# A lower bound from separate bonds, with squares for the couplings between them: 6 electrons in 5 orbitals of ethenethiol

Ethenethiol (C₂H₄S, SMILES C=CS, with its heavy atoms numbered from the left). Bond lengths in Å: C1–C2 1.32; C2–H6 1.08. We keep 6 electrons in 5 atom-centred combinations of RHF/def2-SVP orbitals, and freeze the other 26. They are 1 = sp(C2→H6), 2 = s(H6), 3 = p(C1), 4 = p(C2), 5 = p(S). Only the Coulomb integrals (pp|qq) and the larger exchange integrals (pq|pq) are kept, and the mean field of the others is included in h. Off-diagonal elements of h that are smaller than 20 millihartree are dropped.

H = Σ h_pq E_pq + ½ Σ (pq|rs) (E_pq E_rs − δ_qr E_ps), where E_pq = a†_p↑ a_q↑ + a†_p↓ a_q↓. It is defined by these rounded integrals, in units of 5 millihartree, with h_pq = h_qp and (pq|rs) = (qp|rs) = (rs|pq). Any others are zero.
h11 = −491, h22 = −379, h33 = −330, h44 = −453, h55 = −351, h12 = −83, h34 = −31, h45 = −19
(11|11) = 165, (11|22) = 102, (11|33) = 63, (11|44) = 124, (11|55) = 52, (22|22) = 160, (22|33) = 46, (22|44) = 76, (22|55) = 41, (33|33) = 120, (33|44) = 67, (33|55) = 36, (44|44) = 124, (44|55) = 53, (55|55) = 96
(14|14) = 13

Proved bounds are rounded outwards, the gaps between them come from the printed numbers, and a number after “at most” is rounded up. Means, estimates and other approximate numbers below are rounded one at a time, so a list of them can miss its exact total in the last digit, and one that shows as zero may just be small. The bounds and gains that are used to compare choices come from unrounded coefficients, so a proof with rounded ones can differ from them. Choices that are combined are tuned again together, so their gains do not simply add.

The aim is to bound the lowest energy E of 6 electrons from below, while solving nothing larger than two orbitals. Write E12 for E_pq with p = 1 and q = 2, n1 = E11, T12 = E12 + E21, d1 = n1 (n1 − 1)/2 for double occupation, and |X|² = X†X.

An exchange integral K = (pq|pq) contributes −½ K n_p n_q − 2K S_p·S_q + K P_pq to H, where S_p is the spin in orbital p and P_pq = (E_pq² + E_qp²)/2 moves a pair. Between fragments, count its first term as part of the Coulomb repulsion.

## Choosing the fragments

Keep together pairs of orbitals that form bonds in the Hartree–Fock state, and give each fragment the number of electrons that it has there, rounded:
A: orbitals 1 and 2, joined by h12 = −83, with two electrons
B: orbitals 3 and 4, joined by h34 = −31, with two electrons
C: orbital 5, with two electrons
Solving each bond in the mean field of the rest gives occupations near m = (1.1, 0.9, 1, 1, 2). The potential that these put on each orbital from the other fragments is (284.5, 204, 182.7, 303.65, 183.1). Measure each fragment's excess of electrons Q, and each bond's dipole D, from them:
QA = n1 + n2 − 2, QB = n3 + n4 − 2, QC = n5 − 2
DA = (n1 − n2)/2 − 0.1, DB = (n3 − n4)/2

Then, with the mean field's double counting as the constant,
H = −674.55 + HA + HB + HC + W − 19 T45 − 26 S1·S4 + 13 P14
HA = −206.5 n1 − 175 n2 + 165 d1 + 160 d2 + 102 n1 n2 − 83 T12
HB = −147.3 n3 − 149.35 n4 + 120 d3 + 124 d4 + 67 n3 n4 − 31 T34
HC = −167.9 n5 + 96 d5
W = 75.625 QA QB + 46.5 QA QC − 42.25 QA DB + 44.5 QB QC + 29.25 QB DA + 11 QC DA − 17 QC DB − 24.5 DA DB

## A trial state

Each bond's lowest singlet comes from a 3 × 3 matrix. With the electrons created in the order of their orbitals, up before down, the fragments' states are close to
φA = 48|20⟩ + 50|↑↓⟩ − 50|↓↑⟩ + 36|02⟩, with ⟨HA⟩ ≈ −419.71 and ⟨DA²⟩ ≈ 0.41
φB = 33|20⟩ + 50|↑↓⟩ − 50|↓↑⟩ + 32|02⟩, with ⟨HB⟩ ≈ −269.97 and ⟨DB²⟩ ≈ 0.30
φC = |2⟩, with ⟨HC⟩ ≈ −239.80
From the unrounded means, their product Φ has an energy of about −1604.03. Mixing in a little of what the couplings do to it, in amounts that are tuned numerically with the whole of H, gives
ψ = (1 + 0.07 DA DB − 0.04 E35 + 0.19 E45) Φ
and summing exactly over its determinants shows that E ≤ −1608.71.

## A first bound

Each T lies between −2 and 2, so the hops between fragments contribute at least −38. Each P_pq − 2 S_p·S_q is at least −1, as its two parts act on different occupations, so the exchange contributes at least −13. W has only cross terms, and since 2xy ≥ −x² − y², it becomes a sum of squares once enough of each Q² and D² is added. What is added is subtracted from that fragment's Hamiltonian. The amounts are tuned numerically. A Q² costs nothing so long as the fragment still prefers its own number of electrons, but a D² costs its mean value, so the tuning keeps those small.

Completing squares exactly, with the last Q eliminated, confirms that
W + 95.9 QA² + 58.6 QB² + 49 QC² + 18.4 DA² + 23.6 DB² ≥ 0.
Subtract from each fragment's Hamiltonian all the terms that were added for it to complete squares, and also μQ, with μ = −20, which changes nothing as the Q add up to zero. Its lowest levels with each number of electrons, rounded down, are then these.

| fragment | 0 | 1 | 2 | 3 | 4 |
| --- | --- | --- | --- | --- | --- |
| A | −423.79 | −395.60 | −427.45 | −370.22 | −373.79 |
| B | −274.40 | −263.85 | −277.91 | −264.50 | −275.70 |
| C | −236.00 | −236.90 | −239.80 | none | none |

Adding the lowest of each gives E ≥ −674.55 − 38 − 13 − 427.45 − 277.91 − 239.8 = −1670.71.

The lower bound is at most 62.00 below the upper bound. Evaluating each nonnegative part in ψ shows where that slack lies.

| part | slack |
| --- | --- |
| the bound on the hops | 29.75 |
| the bound on the exchange | 13.00 |
| the quadratic form | 17.05 |
| fragment A, above its lowest level | 0.39 |
| fragment B, above its lowest level | 1.66 |
| fragment C, above its lowest level | 0.14 |
| rounding of the total and of the rows above | 0.01 |

## What to improve

The couplings lower the energy from Φ to ψ by only about 4.68, as they act at second order, while this bound pays for them at first order. The cure is to use squares whose large part gives zero on Φ.

For the hops, it may help to use each bond's bonding and antibonding orbitals, which are nearly full and nearly empty unless the bond is stretched. Name them after the bond, with a star for antibonding. Before normalizing, simple ones are
A = (1, 1) and A* = (1, −1) on orbitals 1 and 2, with ⟨nA*⟩ ≈ 0.02 in φA
B = (1, 1) and B* = (1, −1) on orbitals 3 and 4, with ⟨nB*⟩ ≈ 0.09 in φB
Between the normalized orbitals, the hops are
−(19/√2) T(B, 5) + (19/√2) T(B*, 5)

With the best coefficients, better squares would gain this much (computed, not proved).

| better squares for | gain |
| --- | --- |
| the hops as they stand | 29.32 |
| the hops in terms of bonding and antibonding orbitals | 27.80 |
| the exchange | 9.85 |
| the dipoles | 14.88 |

Combined with the exchange and the dipoles, the two ways of treating the hops would gain about 58.65 and 56.98 in all, when tuned together. Treat the hops as they stand, the exchange and the dipoles.

Besides rounding, two things can make a proof fall short: its tuning leaves safety margins, and it doesn't split a coupling between two fragments if either unrounded part would be under a fifth of it.

## Squares for the charge transfer

Let [Q > 0] and [Q < 0] project on too many and too few electrons in the fragment of orbital p. Removing an electron from p either starts from Q > 0 or ends at Q < 0, so, summing over spin,
|α a_p [Q > 0] + τ a_q|²/α + |α′ a_p† [Q < 0] − τ a_q†|²/α′ = τ T_pq + α n_p [Q > 0] + (τ²/α) n_q + α′ (2 − n_p) [Q < 0] + (τ²/α′)(2 − n_q).
The terms with α and α′ act only on ionized fragments, whose levels have room to come down. A hop's coefficient can be split into a part τ for each of its ends, to use the room in both fragments. With tuned values, and rounding up,
−19 T45 + 70.7(2 − n5) [QC < 0] + 5.11(2 − n4) ≥ 0

## Squares for the exchange

The spin S_p of one orbital in a bond turns the bond's singlet into its triplet. So does the anti-Hermitian spin current S_pq − S_qp, where S_pq = ½ a_p† σ a_q with σ the Pauli matrices. A combination Y of the two annihilates the singlet if, apart from its sign, the current's coefficient is the covalent amplitude divided by the sum of the ionic ones. Rounding that gives
Y1 = S1 − 0.6(S12 − S21)

For a spin S_r in another fragment, summing over components, |α Y_p + ½ τ S_r|²/α = τ S_p·S_r + α |Y_p|² + (τ²/4α) S_r², and α can grow until an excited level of p's fragment comes down to its ground state. With tuned values, and rounding up,
−26 S1·S4 + 96|Y1|² + 1.77 S4² ≥ 0

Removing a pair from orbital p, with b_p = a_p↓ a_p↑, either starts from Q > 0 in its fragment or ends at Q < −1. With brackets for the projectors on these, and e_p = 1 − n_p + d_p for an empty orbital, the squares |α b_p [Q > 0] + τ b_q|²/α + |α′ b_p† [Q < −1] + τ b_q†|²/α′ give, after rounding up,
13 P14 + 84 d1 [QA > 0] + 2.02 d4 + 190 e1 [QA < −1] + 0.89 e4 ≥ 0

## Squares for the dispersion

Give half of each product of two dipoles to each of its bonds. The terms of W with a dipole are then Σ D V, where the fields are
VA = 29.25 QB + 11 QC − 12.25 DB
VB = −42.25 QA − 17 QC − 12.25 DA
D doesn't vanish on a bond's state φ, but the anti-Hermitian current E_pq − E_qp excites φ in nearly the same way. So R = D + y (E_pq − E_qp) nearly annihilates it, when y minimizes the length of Rφ:
RA = DA − 0.41(E12 − E21), with ⟨|RA|²⟩ ≈ 0.001 in φA
RB = DB − 0.32(E34 − E43), with ⟨|RB|²⟩ ≈ 0.000 in φB
The current drops out of the cross term of the square w |R + V/2w|² = w |R|² + D V + V²/4w, because it commutes with V. That replaces D V by −V²/4w, a polarization energy, and subtracts w |R|² from the bond's Hamiltonian. So w can grow until that brings one of the bond's other levels down to φ. Tuning all the coefficients together gives w = 68 for A and w = 52.5 for B. What is left of W is its terms with two Q, which we call W′.

## The improved bound

Completing squares exactly, with the last Q eliminated, confirms that
W′ − VA²/272 − VB²/210 + 58.6 QA² + 45.6 QB² + 4.6 QC² + 1.5 DA² + 1.2 DB² ≥ 0.
Subtract from each fragment's Hamiltonian all the terms that were added for it to complete squares, and also μQ, with μ = 4, which changes nothing as the Q add up to zero. Its lowest levels with each number of electrons, rounded down, are then these.

| fragment | 0 | 1 | 2 | 3 | 4 |
| --- | --- | --- | --- | --- | --- |
| A | −417.10 | −383.13 | −420.60 | −418.90 | −357.10 |
| B | −185.51 | −231.77 | −277.15 | −276.16 | −273.72 |
| C | −151.80 | −239.20 | −239.80 | none | none |

Adding the lowest of each gives E ≥ −674.55 − 420.6 − 277.15 − 239.8 = −1612.1.

The lower bound is at most 3.39 below the upper bound. Evaluating each nonnegative part in ψ shows where that slack lies.

| part | slack |
| --- | --- |
| the squares for T45 | 0.24 |
| the squares for S1·S4 | 0.91 |
| the squares for P14 | 0.47 |
| the square with RA | 0.17 |
| the square with RB | 0.21 |
| the quadratic form | 0.65 |
| fragment A, above its lowest level | 0.27 |
| fragment B, above its lowest level | 0.42 |
| fragment C, above its lowest level | 0.03 |
| rounding of the total and of the rows above | 0.02 |

## Result

So −1612.10 ≤ E ≤ −1608.71 is proved for this Hamiltonian. The window is 3.39 wide (about 17 millihartree). Diagonalizing in floating point gives E ≈ −1609.16, which isn't part of the proof.

# The same method for one C–H σ bond and one Sc–C σ bond of Sc(CH₃)₂⁺ with its Sc–C6 bond stretched to 3.70 Å

Sc(CH₃)₂⁺, linear at the metal, with its Sc–C6 bond stretched from 2.12 to 3.70 Å. Bond lengths in Å: C6–H8 1.10. We keep 4 electrons in 4 atom-centred combinations of RHF/def2-SVP orbitals, and freeze the other 34. They are 1 = sp(C6→H8), 2 = s(H8), 3 = s(Sc), 4 = p(C6→Sc). Only the Coulomb integrals (pp|qq) and the larger exchange integrals (pq|pq) are kept, and the mean field of the others is included in h.

H = Σ h_pq E_pq + ½ Σ (pq|rs) (E_pq E_rs − δ_qr E_ps), where E_pq = a†_p↑ a_q↑ + a†_p↓ a_q↓. It is defined by these rounded integrals, in units of 5 millihartree, with h_pq = h_qp and (pq|rs) = (qp|rs) = (rs|pq). Any others are zero.
h11 = −363, h22 = −294, h33 = −182, h44 = −316, h12 = −77, h14 = −9, h23 = −4, h24 = 5, h34 = −14
(11|11) = 160, (11|22) = 99, (11|33) = 34, (11|44) = 108, (22|22) = 161, (22|33) = 29, (22|44) = 68, (33|33) = 51, (33|44) = 38, (44|44) = 105
(14|14) = 11

The aim is to bound the lowest energy E of 4 electrons from below, while solving nothing larger than two orbitals.

## Choosing the fragments

Keep together pairs of orbitals that form bonds in the Hartree–Fock state, and give each fragment the number of electrons that it has there, rounded:
A: orbitals 1 and 2, joined by h12 = −77, with two electrons
B: orbitals 3 and 4, joined by h34 = −14, with two electrons
Solving each bond in the mean field of the rest gives occupations near m = (1.1, 0.9, 1, 1). The potential that these put on each orbital from the other fragments is (136.5, 97, 63.5, 173.95). Measure each fragment's excess of electrons Q, and each bond's dipole D, from them:
QA = n1 + n2 − 2, QB = n3 + n4 − 2
DA = (n1 − n2)/2 − 0.1, DB = (n3 − n4)/2

Then, with the mean field's double counting as the constant,
H = −237.45 + HA + HB + W − 9 T14 − 4 T23 + 5 T24 − 22 S1·S4 + 11 P14
HA = −226.5 n1 − 197 n2 + 160 d1 + 161 d2 + 99 n1 n2 − 77 T12
HB = −118.5 n3 − 142.05 n4 + 51 d3 + 105 d4 + 38 n3 n4 − 14 T34
W = 58.375 QA QB − 53.75 QA DB + 19.75 QB DA − 29.5 DA DB

## A trial state

Each bond's lowest singlet comes from a 3 × 3 matrix. With the electrons created in the order of their orbitals, up before down, the fragments' states are close to
φA = 48|20⟩ + 50|↑↓⟩ − 50|↓↑⟩ + 35|02⟩, with ⟨HA⟩ ≈ −452.71 and ⟨DA²⟩ ≈ 0.40
φB = 28|20⟩ + 50|↑↓⟩ − 50|↓↑⟩ + 24|02⟩, with ⟨HB⟩ ≈ −237.00 and ⟨DB²⟩ ≈ 0.21
From the unrounded means, their product Φ has an energy of about −927.19. Mixing in a little of what the couplings do to it, in amounts that are tuned numerically with the whole of H, gives
ψ = (1 + 0.1 DA DB + 0.06 E14 + 0.02 E23 − 0.04 E24 + 0.03 E41) Φ
and summing exactly over its determinants shows that E ≤ −927.90.

## A first bound

Each T lies between −2 and 2, so the hops between fragments contribute at least −36. Each P_pq − 2 S_p·S_q is at least −1, as its two parts act on different occupations, so the exchange contributes at least −11.

Completing squares exactly, with the last Q eliminated, confirms that
W + 87.7 QA² + 34.1 QB² + 20.3 DA² + 30.7 DB² ≥ 0.
Subtract from each fragment's Hamiltonian all the terms that were added for it to complete squares, and also μQ, with μ = −54, which changes nothing as the Q add up to zero. Its lowest levels with each number of electrons, rounded down, are then these.

| fragment | 0 | 1 | 2 | 3 | 4 |
| --- | --- | --- | --- | --- | --- |
| A | −459.01 | −436.78 | −461.13 | −393.86 | −373.01 |
| B | −244.40 | −244.35 | −246.44 | −245.29 | −241.50 |

Adding the lowest of each gives E ≥ −237.45 − 36 − 11 − 461.13 − 246.44 = −992.02.

The lower bound is at most 64.12 below the upper bound.

| part | slack |
| --- | --- |
| the bound on the hops | 35.12 |
| the bound on the exchange | 11.02 |
| the quadratic form | 14.31 |
| fragment A, above its lowest level | 0.70 |
| fragment B, above its lowest level | 2.96 |
| rounding of the total and of the rows above | 0.01 |

## What to improve

The couplings lower the energy from Φ to ψ by only about 0.71, as they act at second order, while this bound pays for them at first order.

For the hops, it may help to use each bond's bonding and antibonding orbitals, which are nearly full and nearly empty unless the bond is stretched. Before normalizing, simple ones are
A = (1, 1) and A* = (1, −1) on orbitals 1 and 2, with ⟨nA*⟩ ≈ 0.03 in φA
B = (1, 1) and B* = (1, −1) on orbitals 3 and 4, with ⟨nB*⟩ ≈ 0.18 in φB
Between the normalized orbitals, the hops are
−4 T(A, B) − 5 T(A*, B) + 9 T(A*, B*)

With the best coefficients, better squares would gain this much (computed, not proved).

| better squares for | gain |
| --- | --- |
| the hops as they stand | 16.87 |
| the hops in terms of bonding and antibonding orbitals | 32.11 |
| the exchange | 7.74 |
| the dipoles | 15.84 |

Combined with the exchange and the dipoles, the two ways of treating the hops would gain about 42.76 and 54.77 in all, when tuned together. Treat the hops in terms of bonding and antibonding orbitals, the exchange and the dipoles.

## Squares for the hops that Pauli's principle blocks

A hop τ T between two nearly full orbitals p and q can hardly act. Summing over spin, |α a_p† − τ a_q†|²/α = τ T_pq + α (2 − n_p) + (τ²/α)(2 − n_q), in which both new terms nearly vanish on Φ. Between two nearly empty orbitals, use |α a_p + τ a_q|²/α in the same way. With α tuned, and rounding up,
−4 T(A, B) + 7.4(2 − nA) + 2.17(2 − nB) ≥ 0
9 T(A*, B*) + 26.5 nA* + 3.06 nB* ≥ 0

Bond B doesn't fit that premise well: 2 − nB and nB* both have a mean of about 0.18 in Φ, so its terms don't nearly vanish, and its squares, though still valid, can leave more slack.

## Squares for the charge transfer

With tuned values, and rounding up,
−5 T(A*, B) + 46 nA* [QA > 0] + 0.55 nB + 8.6(2 − nA*) [QA < 0] + 2.91(2 − nB) ≥ 0

## Squares for the exchange

The spin S_p of one orbital in a bond turns the bond's singlet into its triplet. So does the anti-Hermitian spin current S_pq − S_qp, where S_pq = ½ a_p† σ a_q with σ the Pauli matrices. A combination Y of the two annihilates the singlet if, apart from its sign, the current's coefficient is the covalent amplitude divided by the sum of the ionic ones. Rounding that gives
Y1 = S1 − 0.6(S12 − S21)

With tuned values, and rounding up,
−22 S1·S4 + 38.1|Y1|² + 3.18 S4² ≥ 0

Removing a pair from orbital p, with b_p = a_p↓ a_p↑, either starts from Q > 0 in its fragment or ends at Q < −1. With brackets for the projectors on these, and e_p = 1 − n_p + d_p for an empty orbital, the squares |α b_p [Q > 0] + τ b_q|²/α + |α′ b_p† [Q < −1] + τ b_q†|²/α′ give
8 P14 + 8.3 d1 [QA > 0] + 7.72 d4 + 34 e1 [QA < −1] + 1.89 e4 ≥ 0
3 P14 + 20 d4 [QB > 0] + 0.45 d1 + 28 e4 [QB < −1] + 0.33 e1 ≥ 0

## Squares for the dispersion

The terms of W with a dipole are then Σ D V, where the fields are
VA = 19.75 QB − 14.75 DB
VB = −53.75 QA − 14.75 DA
D doesn't vanish on a bond's state φ, but the anti-Hermitian current E_pq − E_qp excites φ in nearly the same way. So R = D + y (E_pq − E_qp) nearly annihilates it, when y minimizes the length of Rφ:
RA = DA − 0.41(E12 − E21), with ⟨|RA|²⟩ ≈ 0.001 in φA
RB = DB − 0.26(E34 − E43), with ⟨|RB|²⟩ ≈ 0.002 in φB
Tuning all the coefficients together gives w = 47.1 for A and w = 34.4 for B.

## The improved bound

Completing squares exactly, with the last Q eliminated, confirms that
W′ − VA²/188.4 − VB²/137.6 + 69.2 QA² + 22.8 QB² + 5.4 DA² + 2.7 DB² ≥ 0.
Subtract from each fragment's Hamiltonian all the terms that were added for it to complete squares, and also μQ, with μ = −54, which changes nothing as the Q add up to zero. Its lowest levels with each number of electrons, rounded down, are then these.

| fragment | 0 | 1 | 2 | 3 | 4 |
| --- | --- | --- | --- | --- | --- |
| A | −451.66 | −455.06 | −456.41 | −455.52 | −453.08 |
| B | −239.25 | −242.33 | −243.56 | −243.09 | −231.24 |

Adding the lowest of each gives E ≥ −237.45 − 456.41 − 243.56 = −937.42.

The lower bound is at most 9.52 below the upper bound.

| part | slack |
| --- | --- |
| the squares for T(A, B) | 0.62 |
| the squares for T(A*, B) | 1.02 |
| the squares for T(A*, B*) | 1.18 |
| the squares for S1·S4 | 1.89 |
| the squares for P14 | 1.14 |
| the square with RA | 0.13 |
| the square with RB | 0.48 |
| the quadratic form | 1.89 |
| fragment A, above its lowest level | 0.45 |
| fragment B, above its lowest level | 0.71 |
| rounding of the total and of the rows above | 0.01 |

## Result

So −937.42 ≤ E ≤ −927.90 is proved for this Hamiltonian. The window is 9.52 wide (about 48 millihartree). Diagonalizing in floating point gives E ≈ −928.20, which isn't part of the proof.

# The same method for one O–H σ bond and one O–O σ bond of the cation CO[OH+]C

The cation C₂H₇O₂⁺ (SMILES CO[OH+]C, with its heavy atoms numbered from the left). Bond lengths in Å: O2–O3 1.51; O3–H8 0.99. We keep 4 electrons in 4 atom-centred combinations of RHF/6-31G* orbitals, and freeze the other 30. They are 1 = sp(O3→H8), 2 = s(H8), 3 = p(O2→O3), 4 = sp(O3→O2). Only the Coulomb integrals (pp|qq) and the larger exchange integrals (pq|pq) are kept, and the mean field of the others is included in h.

H = Σ h_pq E_pq + ½ Σ (pq|rs) (E_pq E_rs − δ_qr E_ps), where E_pq = a†_p↑ a_q↑ + a†_p↓ a_q↓. It is defined by these rounded integrals, in units of 5 millihartree, with h_pq = h_qp and (pq|rs) = (qp|rs) = (rs|pq). Any others are zero.
h11 = −642, h22 = −388, h33 = −390, h44 = −587, h12 = −86, h13 = −16, h14 = −20, h23 = −9, h24 = −4, h34 = −59
(11|11) = 214, (11|22) = 110, (11|33) = 73, (11|44) = 162, (22|22) = 159, (22|33) = 54, (22|44) = 84, (33|33) = 177, (33|44) = 90, (44|44) = 182
(14|14) = 16

The aim is to bound the lowest energy E of 4 electrons from below, while solving nothing larger than two orbitals.

## Choosing the fragments

Keep together pairs of orbitals that form bonds in the Hartree–Fock state, and give each fragment the number of electrons that it has there, rounded:
A: orbitals 1 and 2, joined by h12 = −86, with two electrons
B: orbitals 3 and 4, joined by h34 = −59, with two electrons
Solving each bond in the mean field of the rest gives occupations near m = (1.4, 0.6, 0.8, 1.2). The potential that these put on each orbital from the other fragments is (243.2, 144, 134.6, 266). Measure each fragment's excess of electrons Q, and each bond's dipole D, from them:
QA = n1 + n2 − 2, QB = n3 + n4 − 2
DA = (n1 − n2)/2 − 0.4, DB = (n3 − n4)/2 + 0.2

Then, with the mean field's double counting as the constant,
H = −426.88 + HA + HB + W − 16 T13 − 20 T14 − 9 T23 − 4 T24 − 32 S1·S4 + 16 P14
HA = −398.8 n1 − 244 n2 + 214 d1 + 159 d2 + 110 n1 n2 − 86 T12
HB = −255.4 n3 − 321 n4 + 177 d3 + 182 d4 + 90 n3 n4 − 59 T34
W = 91.25 QA QB − 55.5 QA DB + 44.5 QB DA − 51 DA DB

## A trial state

Each bond's lowest singlet comes from a 3 × 3 matrix. With the electrons created in the order of their orbitals, up before down, the fragments' states are close to
φA = 50|20⟩ + 34|↑↓⟩ − 34|↓↑⟩ + 16|02⟩, with ⟨HA⟩ ≈ −699.88 and ⟨DA²⟩ ≈ 0.35
φB = 24|20⟩ + 50|↑↓⟩ − 50|↓↑⟩ + 50|02⟩, with ⟨HB⟩ ≈ −575.47 and ⟨DB²⟩ ≈ 0.33
From the unrounded means, their product Φ has an energy of about −1702.14. Mixing in a little of what the couplings do to it, in amounts that are tuned numerically with the whole of H, gives
ψ = (1 + 0.12 DA DB + 0.03 E13 + 0.05 E14 + 0.04 E31 + 0.02 E32 + 0.03 E41) Φ
and summing exactly over its determinants shows that E ≤ −1703.44.

## A first bound

Each T lies between −2 and 2, so the hops between fragments contribute at least −98. Each P_pq − 2 S_p·S_q is at least −1, as its two parts act on different occupations, so the exchange contributes at least −16.

Completing squares exactly, with the last Q eliminated, confirms that
W + 114.3 QA² + 89.6 QB² + 35.6 DA² + 37.7 DB² ≥ 0.
Subtract from each fragment's Hamiltonian all the terms that were added for it to complete squares, and also μQ, with μ = −113, which changes nothing as the Q add up to zero. Its lowest levels with each number of electrons, rounded down, are then these.

| fragment | 0 | 1 | 2 | 3 | 4 |
| --- | --- | --- | --- | --- | --- |
| A | −688.90 | −670.00 | −712.76 | −666.70 | −709.50 |
| B | −585.91 | −565.92 | −588.97 | −555.88 | −567.71 |

Adding the lowest of each gives E ≥ −426.88 − 98 − 16 − 712.76 − 588.97 = −1842.61.

The lower bound is at most 139.17 below the upper bound.

| part | slack |
| --- | --- |
| the bound on the hops | 96.93 |
| the bound on the exchange | 16.01 |
| the quadratic form | 23.79 |
| fragment A, above its lowest level | 0.88 |
| fragment B, above its lowest level | 1.56 |

## What to improve

The couplings lower the energy from Φ to ψ by only about 1.30, as they act at second order, while this bound pays for them at first order.

For the hops, it may help to use each bond's bonding and antibonding orbitals, which are nearly full and nearly empty unless the bond is stretched. Before normalizing, simple ones are
A = (4, 3) and A* = (3, −4) on orbitals 1 and 2, with ⟨nA*⟩ ≈ 0.03 in φA
B = (3, 4) and B* = (4, −3) on orbitals 3 and 4, with ⟨nB*⟩ ≈ 0.05 in φB
Between the normalized orbitals, the hops are
−25.64 T(A, B) − 3.52 T(A, B*) − 8.48 T(A*, B) + 3.36 T(A*, B*)

With the best coefficients, better squares would gain this much (computed, not proved).

| better squares for | gain |
| --- | --- |
| the hops as they stand | 36.93 |
| the hops in terms of bonding and antibonding orbitals | 89.17 |
| the exchange | 11.85 |
| the dipoles | 22.69 |

Combined with the exchange and the dipoles, the two ways of treating the hops would gain about 76.22 and 124.56 in all, when tuned together. Treat the hops in terms of bonding and antibonding orbitals, the exchange and the dipoles.

## Squares for the hops that Pauli's principle blocks

With α tuned, and rounding up,
−25.64 T(A, B) + 29.2(2 − nA) + 22.52(2 − nB) ≥ 0
3.36 T(A*, B*) + 3.39 nA* + 3.34 nB* ≥ 0

## Squares for the charge transfer

With tuned values, and rounding up,
−3.52 T(A, B*) + 28 nB* [QB > 0] + 0.45 nA + 3.91(2 − nB*) [QB < 0] + 3.17(2 − nA) ≥ 0
−3.84 T(A*, B) + 23 nA* [QA > 0] + 0.65 nB + 6.3(2 − nA*) [QA < 0] + 2.35(2 − nB) ≥ 0
−4.64 T(A*, B) + 6.71 nB [QB > 0] + 3.21 nA* + 29(2 − nB) [QB < 0] + 0.75(2 − nA*) ≥ 0

## Squares for the exchange

The spin S_p of one orbital in a bond turns the bond's singlet into its triplet. So does the anti-Hermitian spin current S_pq − S_qp, where S_pq = ½ a_p† σ a_q with σ the Pauli matrices. A combination Y of the two annihilates the singlet if, apart from its sign, the current's coefficient is the covalent amplitude divided by the sum of the ionic ones. Rounding that gives
Y1 = S1 − 0.52(S12 − S21)

With tuned values, and rounding up,
−32 S1·S4 + 66.6|Y1|² + 3.85 S4² ≥ 0

Removing a pair from orbital p, with b_p = a_p↓ a_p↑, either starts from Q > 0 in its fragment or ends at Q < −1. With brackets for the projectors on these, and e_p = 1 − n_p + d_p for an empty orbital, the squares |α b_p [Q > 0] + τ b_q|²/α + |α′ b_p† [Q < −1] + τ b_q†|²/α′ give
16 P14 + 47.8 d1 [QA > 0] + 5.36 d4 + 126 e1 [QA < −1] + 2.04 e4 ≥ 0

## Squares for the dispersion

The terms of W with a dipole are then Σ D V, where the fields are
VA = 44.5 QB − 25.5 DB
VB = −55.5 QA − 25.5 DA
D doesn't vanish on a bond's state φ, but the anti-Hermitian current E_pq − E_qp excites φ in nearly the same way. So R = D + y (E_pq − E_qp) nearly annihilates it, when y minimizes the length of Rφ:
RA = DA − 0.39(E12 − E21), with ⟨|RA|²⟩ ≈ 0.006 in φA
RB = DB − 0.35(E34 − E43), with ⟨|RB|²⟩ ≈ 0.008 in φB
Tuning all the coefficients together gives w = 63.3 for A and w = 64.5 for B.

## The improved bound

Completing squares exactly, with the last Q eliminated, confirms that
W′ − VA²/253.2 − VB²/258 + 71.6 QA² + 59.6 QB² + 5.3 DA² + 4.9 DB² ≥ 0.
Subtract from each fragment's Hamiltonian all the terms that were added for it to complete squares, and also μQ, with μ = −100, which changes nothing as the Q add up to zero. Its lowest levels with each number of electrons, rounded down, are then these.

| fragment | 0 | 1 | 2 | 3 | 4 |
| --- | --- | --- | --- | --- | --- |
| A | −702.22 | −705.27 | −706.47 | −705.35 | −677.88 |
| B | −558.78 | −583.32 | −584.85 | −584.24 | −557.74 |

Adding the lowest of each gives E ≥ −426.88 − 706.47 − 584.85 = −1718.2.

The lower bound is at most 14.76 below the upper bound.

| part | slack |
| --- | --- |
| the squares for T(A, B) | 2.25 |
| the squares for T(A, B*) | 0.76 |
| the squares for T(A*, B) | 2.10 |
| the squares for T(A*, B*) | 0.32 |
| the squares for S1·S4 | 1.86 |
| the squares for P14 | 1.86 |
| the square with RA | 0.70 |
| the square with RB | 0.93 |
| the quadratic form | 1.79 |
| fragment A, above its lowest level | 1.17 |
| fragment B, above its lowest level | 1.02 |

## Result

So −1718.20 ≤ E ≤ −1703.44 is proved for this Hamiltonian. The window is 14.76 wide (about 74 millihartree). Diagonalizing in floating point gives E ≈ −1703.77, which isn't part of the proof.